Ising model on the hexagonal lattice of chains, with J₁, J₂, J₃ and J₄

The infinite hexagonal lattice of chains consists of the integer points (x, y, z), with metric R² = 3x² + 3xy + 3y² + 2z². Each site has a spin σ = ±1, and H = Σ J σᵢσⱼ, counting each pair once, with couplings labelled by symmetry class.

class | R² | example | pairs per site
1 | 2 | (0,0,0) to (0,0,1) | 1
2 | 3 | (0,0,0) to (1,0,0) | 3
3 | 5 | (0,0,0) to (1,0,1) | 6
4 | 8 | (0,0,0) to (0,0,2) | 1

Bound the ground-state energy per site, E₀, for (J₁, J₂, J₃, J₄) = (−8, 3, 3, 5), (6, 3, 1, 2), (3, 3, 1, 3), (3, 2, −1, −1) and (−4, 2, 1, −1).

With spatial averages C = ⟨σᵢσⱼ⟩, the energy per site is E = J₁C₁ + 3J₂C₂ + 6J₃C₃ + J₄C₄. An inequality that holds in every state of a small cluster can be averaged over all the cluster's symmetry images. That makes it a linear constraint on these moments in any configuration, periodic or not. Below, a, b, c, … are the values on a cluster's sites, in order, and brackets give the classes of their pairs. Each step adds a constraint that the last optimum violates, and minimizes E again. The steps were picked from a wider search, with the final certificate known.

For (−8, 3, 3, 5), E = −8C₁ + 9C₂ + 18C₃ + 5C₄. Term by term, E ≥ −40 at the moments (C₁, C₂, C₃, C₄) = (1, −1, −1, −1).
On the triangle a (0,0,0), b (0,1,0), c (1,0,1) [ab in class 2; ac, bc in 3], ⟨(a+b+c)²⟩ = 3 + 2C₂ + 4C₃ ≥ 1, as the sum is odd, so L₁ = 1 + C₂ + 2C₃ ≥ 0. It was −2 at the last optimum; now linear programming gives E ≥ −22 at (1, −1, 0, −1).
On the straight row a (0,0,0), b (0,0,1), c (0,0,2) [ab, bc in 1; ac in 4], (a−b+c)² ≥ 1 gives L₂ = 1 − 2C₁ + C₄ ≥ 0. It was −2; now E ≥ −14 at (0, −1, 0, −1).
On (0,0,0), (1,0,0), (0,1,0) [all pairs in class 2], (a+b+c)² ≥ 1 gives L₃ = 1 + 3C₂ ≥ 0. It was −2, but (0, −1/3, −1/3, −1) still reaches −14.
On (0,0,0), (1,0,1), (0,0,2) [ab, bc in 3; ac in 4], (a+b+c)² ≥ 1 gives L₄ = 1 + 2C₃ + C₄ ≥ 0. It was −2/3; now E ≥ −40/3 at (1/3, −1/3, −1/3, −1/3).
The certificate is E + 40/3 = 8L₁ + 4L₂ + (1/3)L₃ + L₄, in which no term is negative. From above, a search of periodic cells suggests σ = −1 only where 2x − 2y − z ≡ 0, 1, 2 mod 6 (6-site cell). Per cell 2 of 6, 12 of 18, 24 of 36 and 4 of 6 pairs are antiparallel, which matches the optimum, so E₀ = −40/3.
Relative to the ordering energy (a uniformly random configuration’s energy minus this one’s), 40/3, the gap went 200%, 65%, 5.0%, 5.0%, 0, and dropping one constraint reopens it to 80% (L₁), 40% (L₂), 5.0% (L₃) or 5.0% (L₄). For general couplings the multipliers are (6J₃ − J₁ − 2J₄)/2 on L₁, −J₁/2 on L₂, (J₁ + 6J₂ − 6J₃ + 2J₄)/6 on L₃ and (J₁ + 2J₄)/2 on L₄. Varying J₃ alone, the proof holds for 1/3 ≤ J₃ ≤ 10/3. Below 1/3 the structure is beaten by σ = −1 only where 2y + z ≡ 0, 1 mod 4 (4-site cell), with moments (0, −1/3, 0, −1).

For (6, 3, 1, 2), E = 6C₁ + 9C₂ + 6C₃ + 2C₄. With L₁ to L₄, E ≥ −35/3 at (−1, −1/3, −1/3, −1/3).
On (0,0,0), (1,0,0), (0,0,1) [ac in 1; ab in 2; bc in 3], (a+b+c)² ≥ 1 gives L₅ = 1 + C₁ + C₂ + C₃ ≥ 0. It was −2/3; now E ≥ −9 at (−1, −1/3, 1/3, −1).
On the sites of L₂, (a+b+c)² ≥ 1 gives L₆ = 1 + 2C₁ + C₄ ≥ 0. It was −2; now E ≥ −23/3 at (−1/3, −1/3, −1/3, −1/3).
On a (0,0,0), b (1,0,0), c (0,1,0), d (0,0,1), e (1,0,1) [ad, be in 1; ab, ac, bc, de in 2; ae, bd, cd, ce in 3], ⟨(a+b+c+d+e)²⟩ = 5 + 4C₁ + 8C₂ + 8C₃ ≥ 1, so L₇ = 1 + C₁ + 2C₂ + 2C₃ ≥ 0. It was −2/3; now E ≥ −53/9 at (−1/9, −1/3, −1/9, −7/9).
On a (0,0,−1), b (0,0,0), c (1,0,0), d (0,1,0), e (0,0,1) [ab, be in 1; bc, bd, cd in 2; ac, ad, ce, de in 3; ae in 4], ⟨(a+b+c+d+e)²⟩ = 5 + 4C₁ + 6C₂ + 8C₃ + 2C₄ ≥ 1, so L₈ = 2 + 2C₁ + 3C₂ + 4C₃ + C₄ ≥ 0. It was −4/9; now E ≥ −17/3 at (−1/3, −1/3, 0, −1/3).
The certificate is E + 17/3 = (7/6)L₃ + (3/2)L₆ + 2L₇ + (1/2)L₈. Take σ = −1 only where 2x − 2y − z ≡ 0, 1, 4 mod 6 (6-site cell). Per cell 4 of 6, 12 of 18, 18 of 36 and 4 of 6 pairs are antiparallel, which matches the optimum, so E₀ = −17/3.
Relative to the ordering energy, 17/3, the gap went 106%, 59%, 35%, 3.9%, 0, and dropping one constraint reopens it to 41% (L₃), 41% (L₆), 12% (L₇) or 3.9% (L₈). As C₄ = −1/3 + (1/3)L₃ − 2L₇ + L₈, any configuration within ε of E₀ has −1/3 − ε ≤ C₄ ≤ −1/3 + 2ε.

For (3, 3, 1, 3), E = 3C₁ + 9C₂ + 6C₃ + 3C₄. With L₁ to L₈, E ≥ −6 at (0, −1/3, 0, −1).
The certificate is E + 6 = (9/4)L₃ + (3/2)L₄ + (3/4)L₆ + (3/4)L₈. Take σ = −1 only where 2y + z ≡ 0, 1 mod 4 (4-site cell). Per cell 2 of 4, 8 of 12, 12 of 24 and 4 of 4 pairs are antiparallel, which matches the optimum, so E₀ = −6.
Relative to the ordering energy, 6, dropping one constraint reopens the gap to 50% (L₃) or 5.6% (L₈). Dropping just L₄ or L₆ costs nothing. The simpler choice of σ = −1 only where x − y − z ≡ 0 mod 3 (3-site cell) has moments (−1/3, −1/3, 1/3, −1/3), so the certificate's nonzero terms are L₄ = 4/3 and L₈ = 4/3, and it lies (3/2)·(4/3) + (3/4)·(4/3) = 3 above the lower bound.

For (3, 2, −1, −1), E = 3C₁ + 6C₂ − 6C₃ − C₄. With L₁ to L₈, E ≥ −12 at (−1, −1/3, 1, 1).
On the sites of L₁, (a+b−c)² ≥ 1 gives L₉ = 1 + C₂ − 2C₃ ≥ 0. It was −4/3; now E ≥ −8 at (−1, −1/3, 1/3, 1).
The certificate is E + 8 = L₃ + 3L₉ + 3(1 + C₁) + (1 − C₄). Take σ = −1 only where y + z ≡ 0 mod 2 (2-site cell). Per cell 2 of 2, 4 of 6, 4 of 12 and 0 of 2 pairs are antiparallel, which matches the optimum, so E₀ = −8.
Relative to the ordering energy, 8, the gap went 50%, 0, and dropping one constraint reopens it to 50% (L₉). Dropping just L₃ costs nothing. For general couplings the multipliers are J₂ + J₃ on L₃, −3J₃ on L₉, J₁ on (1 + C₁) and −J₄ on (1 − C₄). Varying J₂ alone, the proof holds for J₂ ≥ 1.

For (−4, 2, 1, −1), E = −4C₁ + 6C₂ + 6C₃ − C₄. With L₁ to L₉, E ≥ −9 at (1, −1/3, −1/3, 1).
The certificate is E + 9 = 3L₁ + L₃ + 4(1 − C₁) + (1 − C₄). Take σ = −1 only where y ≡ 0 mod 2 (2-site cell). Per cell 0 of 2, 4 of 6, 8 of 12 and 0 of 2 pairs are antiparallel, which matches the optimum, so E₀ = −9.
Relative to the ordering energy, 9, dropping one constraint reopens the gap to 22% (L₁) or 22% (L₃). The simpler choice of σ = +1 everywhere has moments (1, 1, 1, 1), so the certificate's nonzero terms are L₁ = 4 and L₃ = 4, and it lies 3·4 + 4 = 16 above the lower bound.

The searches whose results were kept took 0.7 s.